3-state Potts model on the bcc lattice, with J₁ and J₃

The infinite bcc lattice consists of the integer points (x, y, z) with all three coordinates even or all odd, with metric R² = x² + y² + z². Each site has one of 3 colours s, and H = Σ J δ(sᵢ, sⱼ), counting each pair once, with couplings labelled by symmetry class.

class | R² | example | pairs per site
1 | 3 | (0,0,0) to (1,1,1) | 4
3 | 8 | (0,0,0) to (2,2,0) | 6

Bound the ground-state energy per site, E₀, for (J₁, J₃) = (10, 11) and (−5, 2).

With spatial averages P = ⟨δ(sᵢ, sⱼ)⟩, the energy per site is E = 4J₁P₁ + 6J₃P₃. An inequality that holds in every state of a small cluster can be averaged over all the cluster's symmetry images. That makes it a linear constraint on these moments in any configuration, periodic or not. Below, a, b, c, … are the values on a cluster's sites, in order, and brackets give the classes of their pairs. Each step adds a constraint that the last optimum violates, and minimizes E again. The steps were picked from a wider search, with the final certificate known.

For (10, 11), E = 40P₁ + 66P₃. Term by term, E ≥ 0 at the moments (P₁, P₃) = (0, 0).
On the tetrahedron a (2,0,0), b (0,2,0), c (1,1,1), d (0,0,2) [ac, bc, cd in class 1; ab, ad, bd in 3], unit weights give ⟨Σ N²⟩ = 4 + 6P₁ + 6P₃ ≥ 4+1+1, or L₁ = −1 + 3P₁ + 3P₃ ≥ 0. Here N is the total weight of the sites of one colour, and 3 integers with a given sum have the least Σ N² when as equal as possible. It was −1 at the last optimum; now linear programming gives E ≥ 40/3 at (1/3, 0).
On the regular tetrahedron a (0,0,0), b (2,2,0), c (2,0,2), d (0,2,2) [all pairs in class 3], unit weights give ⟨Σ N²⟩ = 4 + 12P₃ ≥ 4+1+1, or L₂ = −1 + 6P₃ ≥ 0. It was −1; now E ≥ 53/3 at (1/6, 1/6).
On the centred tetrahedron a (0,0,0), b (2,2,0), c (1,1,1), d (2,0,2), e (0,2,2) [ac, bc, cd, ce in 1; ab, ad, ae, bd, be, de in 3], unit weights give ⟨Σ N²⟩ = 5 + 8P₁ + 12P₃ ≥ 4+4+1, or L₃ = −1 + 2P₁ + 3P₃ ≥ 0. It was −1/6; now E ≥ 21 at (1/4, 1/6).
The certificate is E − 21 = L₂ + 20L₃, in which no term is negative. From above, a search of periodic cells suggests colour 1 where 2x + z ≡ 0, 1 mod 6; colour 2 for 2, 3; otherwise colour 3 (6-site cell). Per cell 6 of 24 and 6 of 36 pairs are alike, which matches the optimum, so E₀ = 21.
Relative to the ordering energy (a uniformly random configuration’s energy minus this one’s), 106/3 − 21 = 43/3, the gap went 147%, 53%, 23%, 0, and dropping one constraint reopens it to 7.0% (L₂) or 23% (L₃). For general couplings the multipliers are J₃ − J₁ on L₂ and 2J₁ on L₃. Varying J₃ alone, the proof holds for J₃ ≥ 10. Below 10 the structure is beaten by colour 1 where z ≡ 0 mod 3; colour 2 for 2; otherwise colour 3 (3-site cell), with moments (0, 1/3).

For (−5, 2), E = −20P₁ + 12P₃. With L₁ to L₃, E ≥ −18 at (1, 1/6).
On (0,0,0), (2,2,0), (1,1,1) [ac, bc in 1; ab in 3], weights 1, 1, −1 give ⟨Σ N²⟩ = 3 − 4P₁ + 2P₃ ≥ 1, or L₄ = 1 − 2P₁ + P₃ ≥ 0. It was −5/6; now E ≥ −29/3 at (7/12, 1/6).
On the sites of L₁, weights 1, 1, −1, 1 give ⟨Σ N²⟩ = 4 − 6P₁ + 6P₃ ≥ 1+1, or L₅ = 1 − 3P₁ + 3P₃ ≥ 0. It was −1/4; now E ≥ −28/3 at (2/3, 1/3).
On the sites of L₃, weights 1, 1, −2, 1, 1 give ⟨Σ N²⟩ = 8 − 16P₁ + 12P₃ ≥ 1+1, or L₆ = 3 − 8P₁ + 6P₃ ≥ 0. It was −1/3; now E ≥ −9 at (3/4, 1/2).
The certificate is E + 9 = 6L₄ + L₆. Take colour 1 where x − z ≡ 0, 2 mod 8; otherwise colour 2 (4-site cell). Per cell 12 of 16 and 12 of 24 pairs are alike, which matches the optimum, so E₀ = −9.
Relative to the ordering energy, −8/3 + 9 = 19/3, the gap went 142%, 11%, 5.3%, 0, and dropping one constraint reopens it to 16% (L₄) or 5.3% (L₆). The simpler choice of colour 1 everywhere has moments (1, 1), so the certificate's nonzero term is L₆ = 1, and it lies 1 above the lower bound.

The searches whose results were kept took 0.4 s.